CH₂⁷⁺ as a scalene triangle: a lower bound from the local energy, built term by term

An electron moves around these fixed nuclei, with positions (x, y, z) in bohr:
  1: charge 6 at (0, 0, 0)
  2: charge 1 at (−0.08, −0.36, 0)
  3: charge 1 at (0.32, −0.24, 0)
E is the ground-state energy. In atomic units, without the constant repulsion between the nuclei, H = −∇²/2 + V, where V is the sum over the nuclei of −(charge)/(distance from the nucleus). Write Δ for ∇².
A variational calculation with many Gaussians gives E ≈ −23.179 (computed). The task is to prove a lower bound without a basis set.

Terms that are alike share a coefficient, and are written as sums:
  Σ is over all the nuclei
  Σ_A is over nucleus 1
  Σ_B is over nucleus 2
  Σ_C is over nucleus 3
  Σ_K is over the pair (1, 2), 0.37 apart
  Σ_L is over the pair (1, 3), 0.40 apart
  Σ_M is over the pair (2, 3), 0.42 apart
  Σ_T is over the triple (1, 2, 3)
Inside a sum, a, b and d are the electron's distances from the first, second and third nucleus. So |∇a| = 1 and Δa = 2/a, and c = ∇a·∇b is the cosine of the angle between the directions to the two nuclei. Also r² = x² + y² + z².

The local energy of φ = exp(−S) is
  W = Hφ/φ = V + ΔS/2 − |∇S|²/2.
For any state ψ, integration by parts gives ⟨ψ|H − W|ψ⟩ = ∫|∇ψ − ψ∇φ/φ|²/2 ≥ 0, so E ≥ inf W (Barta's inequality). Here S must be finite inside the region. It may have cusps, but no kink across a surface, which would add a delta function to W. W is concave in the coefficients of S, so optimizing them is a convex problem with one constraint for each configuration, and only a few constraints are active. Adding a multiple of f to S changes W at the rate Δf/2 − ∇S·∇f. It can raise the best bound by at most its coefficient times the sum of these rates, weighted by the active constraints' Lagrange multipliers. Limits are for ε → 0⁺. Where W diverges, the constraint is that its leading coefficient is not negative, and the rates are those of that coefficient. The rates use the printed coefficients. Multipliers and optimized values are only computed. The multipliers add up to 1, apart from those where W diverges, and negligible ones are left out. “Proved” means that W ≥ the bound was verified for all configurations by interval arithmetic on boxes, with 1/r as a coordinate far away, and with each pole bounded through its coefficient. Proved bounds are rounded down, and the gaps and their percentages come from the bounds and E as printed.

Start with S = α Σ_A(a) + β Σ_B(a) + γ Σ_C(a), a product of orbitals on all the nuclei. W's poles at the nuclei must not be negative, so α ≥ 6, β ≥ 1 and γ ≥ 1. But far away all the ∇a are parallel, so |∇S|² tends to at least 64, and the best bound is only −32. S needs each cusp only near its own nucleus.

Each new term comes from a scan of simple ones, with additive constants sized from the variational calculation. Every candidate in turn is added, with all the coefficients roughly optimized, and one is picked by how close its bound comes to the computed E, with a penalty for a long formula. The other candidates shown are sampled afterwards, favouring those that gain, but leaving out any that beat it or nearly tie. Pairs of the candidates shown are tried too, though some may be skipped. A pair is kept only if it looks clearly better than those tried that include the term picked and have no tiny coefficient. The search also tries dropping a term that it added earlier. These tries are reported only when they are adopted.

Round 1. About 320 candidates are tried for a term δf, including these:
  f = Σ_C(1/(0.01 + a²)), Δf = Σ_C(8a²/(0.01 + a²)³ − 6/(0.01 + a²)²).
  f = ln(5 Σ_A(exp(−5a)) + Σ_B(exp(−5a)) + Σ_C(exp(−5a))).
  f = Σ_M(b/(0.5 + a)), Δf = Σ_M(2/(b(0.5 + a)) − 2b/(a(0.5 + a)²) − 2c/(0.5 + a)² + 2b/(0.5 + a)³).
  f = ln(10 Σ_A(exp(−3a)) + Σ_B(exp(−3a)) + Σ_C(exp(−3a))).
With all the coefficients optimized again:
  f | best δ | bound
  Σ_C(1/(0.01 + a²)) | no gain (meaning under about 1% of what is left to gain)
  ln(5 Σ_A(exp(−5a)) + Σ_B(exp(−5a)) + Σ_C(exp(−5a))) | −0.41 | −23.66
  Σ_M(b/(0.5 + a)) | −0.75 | −29.70
  ln(10 Σ_A(exp(−3a)) + Σ_B(exp(−3a)) + Σ_C(exp(−3a))) | −1.5 | −23.50
Keep ln(10 Σ_A(exp(−3a)) + Σ_B(exp(−3a)) + Σ_C(exp(−3a))), so that S = α Σ_A(a) + β Σ_B(a) + γ Σ_C(a) + δ ln(10 Σ_A(exp(−3a)) + Σ_B(exp(−3a)) + Σ_C(exp(−3a))).
With δ = −1.46, γ = 0.05, β = 0.07 and α = 1.94, E ≥ −23.52 is proved, which leaves a gap of 0.34 to the computed E.
At the optimum, the active constraints are:
  (1) (0.03, −0.06, 0.18), 0.19 from nucleus 1: multiplier 0.71
  (2) (−0.01, 0.1, 0), 0.10 from nucleus 1: multiplier 0.24
  (3) (−0.09, −0.43, 0), 0.071 from nucleus 2: multiplier 0.05

Round 2. About 310 candidates are tried for a term ηf, including these:
  f = Σ_A(1/(0.01 + a²)), Δf = Σ_A(8a²/(0.01 + a²)³ − 6/(0.01 + a²)²).
  f = ln(Σ(1/(1 + a)²)), for which, with m for the sum, ∇m = Σ((−2/(1 + a)³)∇a), Δm = Σ(6/(1 + a)⁴ − 4/(a(1 + a)³)) and Δf = Δm/m − |∇m|²/m².
  f = Σ_K(ab/(0.5 + a + b)), Δf = Σ_K(2a/(b(0.5 + a + b)) + 2b/(a(0.5 + a + b)) + 2c/(0.5 + a + b) − 2a(2 + c)/(0.5 + a + b)² − 2b(2 + c)/(0.5 + a + b)² + 4ab(1 + c)/(0.5 + a + b)³).
  f = Σ_K(ln(a + b)), Δf = Σ_K(2/(a(a + b)) + 2/(b(a + b)) − 2(1 + c)/(a + b)²).
  f = z²/√(0.05 + r²), Δf = −7z²/((0.05 + r²)√(0.05 + r²)) + 3r²z²/((0.05 + r²)²√(0.05 + r²)) + 2/√(0.05 + r²).
  f = Σ_T(ln(a² + b² + d²)).
With all the coefficients optimized again:
  f | rates at (1), (2), (3) | weighted sum | best η | bound
  Σ_A(1/(0.01 + a²)) | 1100, 730, 150 | 960 | 0.000037 | −23.48
  ln(Σ(1/(1 + a)²)) | 0.83, 0.25, −4.0 | 0.45 | 0.25 | −23.40
  Σ_K(ab/(0.5 + a + b)) | −0.36, 1.3, 3.1 | 0.21 | 0.15 | −23.48
  Σ_K(ln(a + b)) | −3.9, −7.0, −0.13 | −4.5 | −0.032 | −23.37
  z²/√(0.05 + r²) | −5.8, 4.1, 2.0 | −3.0 | −0.011 | −23.49
  Σ_T(ln(a² + b² + d²)) | 3.7, −15, −12 | −1.6 | −0.0088 | −23.49
Keep Σ_K(ln(a + b)), so that S = α Σ_A(a) + β Σ_B(a) + γ Σ_C(a) + δ ln(10 Σ_A(exp(−3a)) + Σ_B(exp(−3a)) + Σ_C(exp(−3a))) + η Σ_K(ln(a + b)).
With η = −0.032, δ = −1.46, γ = 0.06, β = 0.1334 and α = 1.99, E ≥ −23.376 is proved, which leaves a gap of 0.20.
At the optimum, the active constraints are:
  (1) (0.08, 0.14, 0), 0.16 from nucleus 1: multiplier 0.52
  (2) (0.05, −0.02, 0.2), 0.21 from nucleus 1: multiplier 0.28
  (3) (−0.06, −0.12, 0), 0.13 from nucleus 1: multiplier 0.2
  (4) (ε − 0.08, −0.36, 0), on nucleus 2: εW → β − 0.653δ + 2.71η − 1 (to three digits), multiplier 0.6

Round 3. About 310 candidates are tried for a term ζf, including these:
  f = Σ_B(√(0.1 + a²)), Δf = Σ_B(3/√(0.1 + a²) − a²/((0.1 + a²)√(0.1 + a²))).
  f = Σ_L((a − b)²), Δf = Σ_L(12 − 4a/b − 4b/a − 4c).
  f = Σ_L(ln(a + b)), Δf = Σ_L(2/(a(a + b)) + 2/(b(a + b)) − 2(1 + c)/(a + b)²).
  f = xy/(0.1 + r²), Δf = 8r²xy/(0.1 + r²)³ − 14xy/(0.1 + r²)².
With all the coefficients optimized again:
  f | rates at (1), (2), (3), (4) | weighted sum | best ζ | bound
  Σ_B(√(0.1 + a²)) | −3.5, −0.23, 6.4, 0 | −0.60 | −0.066 | −23.348
  Σ_L((a − b)²) | 0.58, 2.2, 1.4, 0 | 1.2 | 0.022 | −23.348
  Σ_L(ln(a + b)) | −5.8, −4.7, 1.9, 0 | −4.0 | −0.029 | −23.280
  xy/(0.1 + r²) | −9.7, 0.41, −7.8, 0 | −6.5 | −0.0041 | −23.358
Keep Σ_L(ln(a + b)), so that S = α Σ_A(a) + β Σ_B(a) + γ Σ_C(a) + δ ln(10 Σ_A(exp(−3a)) + Σ_B(exp(−3a)) + Σ_C(exp(−3a))) + η Σ_K(ln(a + b)) + ζ Σ_L(ln(a + b)).
With ζ = −0.03, η = −0.03, δ = −1.47, γ = 0.113, β = 0.13 and α = 2.009, E ≥ −23.283 is proved, which leaves a gap of 0.10.
At the optimum, the active constraints are:
  (1) (0.039, −0.016, 0.233), 0.24 from nucleus 1: multiplier 0.79
  (2) (−0.1, −0.49, 0), 0.13 from nucleus 2: multiplier 0.11
  (3) (0.02, −0.1, 0), 0.10 from nucleus 1: multiplier 0.1
  (4) (ε, 0, 0), on nucleus 1: εW → α − 2.82δ + 2.71η + 2.5ζ − 6 (to three digits), multiplier 1.6

Round 4. About 300 candidates are tried for a term κf, including these:
  f = Σ_M(ln(0.1 + (a − b)²)), Δf = Σ_M(4(a − b)/(a(0.1 + (a − b)²)) − 4(a − b)/(b(0.1 + (a − b)²)) + 4(1 − c)/(0.1 + (a − b)²) + 8(a − b)²(c − 1)/(0.1 + (a − b)²)²).
  f = Σ_K(1/(a + b)), Δf = Σ_K(−2/(a(a + b)²) − 2/(b(a + b)²) + 4(1 + c)/(a + b)³).
  f = ln(Σ_A(exp(−6a)) + 0.7 Σ_B(exp(−6a)) + Σ_C(exp(−6a))).
  f = Σ_M(ln(0.05 + (a − b)²)), Δf = Σ_M(4(a − b)/(a(0.05 + (a − b)²)) − 4(a − b)/(b(0.05 + (a − b)²)) + 4(1 − c)/(0.05 + (a − b)²) + 8(a − b)²(c − 1)/(0.05 + (a − b)²)²).
With all the coefficients optimized again:
  f | rates at (1), (2), (3), (4) | weighted sum | best κ | bound
  Σ_M(ln(0.1 + (a − b)²)) | 9.4, −12, 15, 0 | 7.6 | 0.0015 | −23.272
  Σ_K(1/(a + b)) | 17, 24, −81, −7.4 | −3.9 | −0.0094 | −23.255
  ln(Σ_A(exp(−6a)) + 0.7 Σ_B(exp(−6a)) + Σ_C(exp(−6a))) | 14, 0.71, −17, −5.1 | 1.3 | 0.030 | −23.246
  Σ_M(ln(0.05 + (a − b)²)) | 19, −17, 28, 0 | 16 | 0.00069 | −23.272
Keep ln(Σ_A(exp(−6a)) + 0.7 Σ_B(exp(−6a)) + Σ_C(exp(−6a))), so that S = α Σ_A(a) + β Σ_B(a) + γ Σ_C(a) + δ ln(10 Σ_A(exp(−3a)) + Σ_B(exp(−3a)) + Σ_C(exp(−3a))) + η Σ_K(ln(a + b)) + ζ Σ_L(ln(a + b)) + κ ln(Σ_A(exp(−6a)) + 0.7 Σ_B(exp(−6a)) + Σ_C(exp(−6a))).
With κ = 0.03, ζ = −0.03, η = −0.03, δ = −1.7, γ = 0.1061, β = 0.1167 and α = 1.514, E ≥ −23.248 is proved, which leaves a gap of 0.069.
At the optimum, the active constraints are:
  (1) (0.04, −0.11, 0.26), 0.29 from nucleus 1: multiplier 0.69
  (2) (−0.08, 0.14, 0), 0.16 from nucleus 1: multiplier 0.16
  (3) (0.17, −0.12, 0), 0.19 from nucleus 3: multiplier 0.07
  (4) (−0.06, −0.2, 0), 0.16 from nucleus 2: multiplier 0.06
  (5) (−0.15, −0.46, 0), 0.12 from nucleus 2: multiplier 0.02
  (6) (ε, 0, 0), on nucleus 1: εW → α − 2.82δ + 2.71η + 2.5ζ − 5.14κ − 6 (to three digits), multiplier 2

Round 5. About 270 candidates are tried for a term νf, including these:
  f = Σ_M(b/(0.2 + a)), Δf = Σ_M(2/(b(0.2 + a)) − 2b/(a(0.2 + a)²) − 2c/(0.2 + a)² + 2b/(0.2 + a)³).
  f = Σ_K(1/(a + b)).
  f = ln(Σ_A(exp(−3a)) + 2 Σ_B(exp(−3a)) + Σ_C(exp(−3a))).
  f = Σ_B(√(0.1 + a²)).
  f = Σ_K((a − b)⁴), Δf = Σ_K(8(a − b)³/a − 8(a − b)³/b + 24(1 − c)(a − b)²).
  f = Σ_M(1/(0.1 + ab)), Δf = Σ_M(−2a/(b(0.1 + ab)²) − 2b/(a(0.1 + ab)²) − 2c/(0.1 + ab)² + 2a²/(0.1 + ab)³ + 2b²/(0.1 + ab)³ + 4abc/(0.1 + ab)³).
With all the coefficients optimized again:
  f | rates at (1), (2), (3), (4), (5), (6) | weighted sum | best ν | bound
  Σ_M(b/(0.2 + a)) | 0.894, −1.92, 19.8, −21.3, −11.4, 0 | 0.19 | no gain
  Σ_K(1/(a + b)) | 16, 22, 11, −79, 24, −7.4 | −3.7 | −0.0091 | −23.223
  ln(Σ_A(exp(−3a)) + 2 Σ_B(exp(−3a)) + Σ_C(exp(−3a))) | 4.54, 6.60, −7.40, −16.5, −1.67, −1.53 | −0.41 | −0.012 | −23.243
  Σ_B(√(0.1 + a²)) | 0.20, −2.8, 1.6, 6.3, 2.0, 0 | 0.22 | no gain
  Σ_K((a − b)⁴) | 0.071, −0.34, 0.21, 0.049, −1.1, −0.20 | −0.41 | −0.014 | −23.241
  Σ_M(1/(0.1 + ab)) | 23, 42, −110, −130, 33, 0 | 7.8 | no gain
Keep Σ_K(1/(a + b)), so that S = α Σ_A(a) + β Σ_B(a) + γ Σ_C(a) + δ ln(10 Σ_A(exp(−3a)) + Σ_B(exp(−3a)) + Σ_C(exp(−3a))) + η Σ_K(ln(a + b)) + ζ Σ_L(ln(a + b)) + κ ln(Σ_A(exp(−6a)) + 0.7 Σ_B(exp(−6a)) + Σ_C(exp(−6a))) + ν Σ_K(1/(a + b)).
With ν = −0.009, κ = 0.027, ζ = −0.028, η = −0.066, δ = −1.672, γ = 0.105, β = 0.1534 and α = 1.605, E ≥ −23.225 is proved, which leaves a gap of 0.046.
At the optimum, the active constraints with the largest multipliers, apart from those where W diverges, are:
  (1) (−0.08, 0.13, 0), 0.15 from nucleus 1: multiplier 0.29
  (2) (0.066, −0.13, 0), 0.15 from nucleus 1: multiplier 0.27
  (3) (0.31, 0.01, 0.27), 0.37 from nucleus 3: multiplier 0.25
  (4) (−0.1, 0.06, 0), 0.12 from nucleus 1: multiplier 0.14

Round 6. About 270 candidates are tried for a term τf, including these:
  f = Σ_L(ln(0.1 + (a − b)²)), Δf = Σ_L(4(a − b)/(a(0.1 + (a − b)²)) − 4(a − b)/(b(0.1 + (a − b)²)) + 4(1 − c)/(0.1 + (a − b)²) + 8(a − b)²(c − 1)/(0.1 + (a − b)²)²).
  f = Σ_M(a/(0.2 + b)), Δf = Σ_M(2/(a(0.2 + b)) − 2a/(b(0.2 + b)²) − 2c/(0.2 + b)² + 2a/(0.2 + b)³).
  f = ln(Σ_A(exp(−12a)) + Σ_B(exp(−12a)) + 1.5 Σ_C(exp(−12a))).
  f = ln(0.03 Σ_A(exp(−3a)) + Σ_B(exp(−3a)) + Σ_C(exp(−3a))).
  f = ln(Σ_A(exp(−12a)) + Σ_B(exp(−12a)) + 30 Σ_C(exp(−12a))).
  f = Σ_L(1/(a + b)), Δf = Σ_L(−2/(a(a + b)²) − 2/(b(a + b)²) + 4(1 + c)/(a + b)³).
With all the coefficients optimized again:
  f | best τ | bound
  Σ_L(ln(0.1 + (a − b)²)) | 0.0017 | −23.220
  Σ_M(a/(0.2 + b)) | 0.0041 | −23.220
  ln(Σ_A(exp(−12a)) + Σ_B(exp(−12a)) + 1.5 Σ_C(exp(−12a))) | 0.00057 | −23.222
  ln(0.03 Σ_A(exp(−3a)) + Σ_B(exp(−3a)) + Σ_C(exp(−3a))) | 0.0041 | −23.223
  ln(Σ_A(exp(−12a)) + Σ_B(exp(−12a)) + 30 Σ_C(exp(−12a))) | −0.00030 | −23.221
  Σ_L(1/(a + b)) | −0.0071 | −23.215
Keep Σ_L(1/(a + b)), so that S = α Σ_A(a) + β Σ_B(a) + γ Σ_C(a) + δ ln(10 Σ_A(exp(−3a)) + Σ_B(exp(−3a)) + Σ_C(exp(−3a))) + η Σ_K(ln(a + b)) + ζ Σ_L(ln(a + b)) + κ ln(Σ_A(exp(−6a)) + 0.7 Σ_B(exp(−6a)) + Σ_C(exp(−6a))) + ν Σ_K(1/(a + b)) + τ Σ_L(1/(a + b)).
With τ = −0.007, ν = −0.007, κ = 0.032, ζ = −0.055, η = −0.057, δ = −1.72, γ = 0.1287, β = 0.1418 and α = 1.511, E ≥ −23.217 is proved, which leaves a gap of 0.038.

In all, S = 1.511 Σ_A(a) + 0.1418 Σ_B(a) + 0.1287 Σ_C(a) − 1.72 ln(10 Σ_A(exp(−3a)) + Σ_B(exp(−3a)) + Σ_C(exp(−3a))) − 0.057 Σ_K(ln(a + b)) − 0.055 Σ_L(ln(a + b)) + 0.032 ln(Σ_A(exp(−6a)) + 0.7 Σ_B(exp(−6a)) + Σ_C(exp(−6a))) − 0.007 Σ_K(1/(a + b)) − 0.007 Σ_L(1/(a + b))
gives E ≥ −23.217. The gap is 0.16% of the binding energy, −E.